Quantum Max Cut on a graph with 10 vertices and 18 edges

On 10 qubits, hᵢⱼ = (1 − SWAPᵢⱼ)/2 projects on a singlet. Bound the top eigenvalue λ of Σ hᵢⱼ over the 18 edges 1–2, 1–6, 1–10, 2–3, 2–8, 3–4, 3–10, 4–5, 4–9, 5–6, 5–10, 6–7, 7–8, 7–9, 7–10, 8–9, 8–10, 9–10.

Bounds are rounded outwards (lower ones down, upper ones up). Percentages come from the printed bounds, and the share of λ that the matching achieves is rounded down.

Any state's score bounds λ from below. A maximum cut, {1,3,5,7,8,9} | {2,4,6,10}, misses 7–8, 7–9, 8–9, and scores 15/2 as a product state. Singlets on the matching 1–10, 2–3, 4–9, 5–6, 7–8 leave 1/4 on the other edges, and score 5 + 13/4 = 8.25.

From above, a star of d edges has Σh ≤ (d+1)/2, so the positive parts of 2⟨h⟩ − 1 form a fractional matching. Its dual, yᵢ + yⱼ ≥ 1 with y = 1/2 on every vertex, gives λ ≤ (18 + 5)/2 = 11.5.

Squares of Hermitian operators are nonnegative, and expand by h² = h and {hᵢⱼ, hᵢₖ} = (hᵢⱼ + hᵢₖ − hⱼₖ)/2. Images are under the 6 symmetries generated by (2 6)(3 5)(7 8) and (1 3)(4 6)(7 9).
  (2 − (h₁,₂ + h₂,₃ + h₂,₈))² = 4 − 2(h₁,₂ + h₂,₃ + h₂,₈) − 0.5(h₁,₃ + h₁,₈ + h₃,₈), weight 57, 3 images
  (10 − 3(h₁,₁₀ + h₃,₁₀ + h₅,₁₀ + h₇,₁₀ + h₈,₁₀ + h₉,₁₀))² ≤ 100 − 28.5(h₁,₁₀ + h₃,₁₀ + h₅,₁₀ + h₇,₁₀ + h₈,₁₀ + h₉,₁₀) − 4.5(h₇,₈ + h₇,₉ + h₈,₉) (non-edges dropped), weight 4
  (3 − 2(h₇,₈ + h₇,₉ + h₈,₉))² = 9 − 6(h₇,₈ + h₇,₉ + h₈,₉), weight 16
The weighted sum is ≥ 0, with constant 3×57×4 + 4×100 + 16×9 = 1228. Dropping non-edges, each coefficient of −h should reach 114:
  1–2, 1–6, 2–3, 3–4, 4–5, 5–6: 57×2 = 114
  1–10, 3–10, 5–10: 4×28.5 = 114
  2–8, 4–9, 6–7: 57×2 = 114
  7–8, 7–9, 8–9: 4×4.5 + 16×6 = 114
  7–10, 8–10, 9–10: 4×28.5 = 114
So λ ≤ 1228/114 < 10.7720.

Diagonalization certifies 9.82886 ≤ λ ≤ 9.82887. Measured from the lower end, the stars are 17% off and these squares 9.6%. At level k of a hierarchy, a semidefinite program finds the best sum of squares of degree-k polynomials in Paulis or swaps:
  Pauli level 1 (12 moments): λ ≤ 14.1727, 44% off
  swap level 1 (132 moments): λ ≤ 10.1190, 3.0% off
  Pauli level 2 (132 moments, 0.1 s): λ ≤ 9.9420, 1.2% off
  swap level 1 plus products of two edges (553 moments, 1 s): λ ≤ 9.82887, <0.001% off

Uncertified ⟨h⟩ at swap level 1 (in brackets, one of several top eigenstates, symmetrized), for one edge of each symmetry class: 0.64 (0.66) on 1–2, 0.61 (0.59) on 1–10, 0.62 (0.49) on 2–8, 0.50 (0.49) on 7–8, 0.37 (0.38) on 7–10. The relaxation puts 12.016 on the 36 pairs within {1,2,3,4,6…10}, where a total spin ≥ 1/2 allows (9 − 1)(9 + 3)/8 = 12. That constraint with its symmetry images gives 10.1173, closing 1% of the gap.

Total spin 5 scores 0. For each lower total spin S, the top eigenvalue, and its bound from swap level 1 with ⟨hS²⟩ = S(S+1)⟨h⟩ imposed:
  S = 4, irrep [9,1], dimension 10 − 1 = 9: x/2 ≈ 3.768, where x³ − 14x² + 58x − 70 = 0; bound 3.769
  S = 3, irrep [8,2], dimension 45 − 10 = 35: 6.148; bound 6.312
  S = 2, irrep [7,3], dimension 120 − 45 = 75: 8.088; bound 8.406
  S = 1, irrep [6,4], dimension 210 − 120 = 90: 9.545; bound 9.728
  S = 0, irrep [5,5], dimension 252 − 210 = 42: 9.829; bound 10.011
Only S = 0 has a bound reaching λ.

By the printed squares alone, the matching achieves 8.25/10.7720 ≥ 76.5% of λ.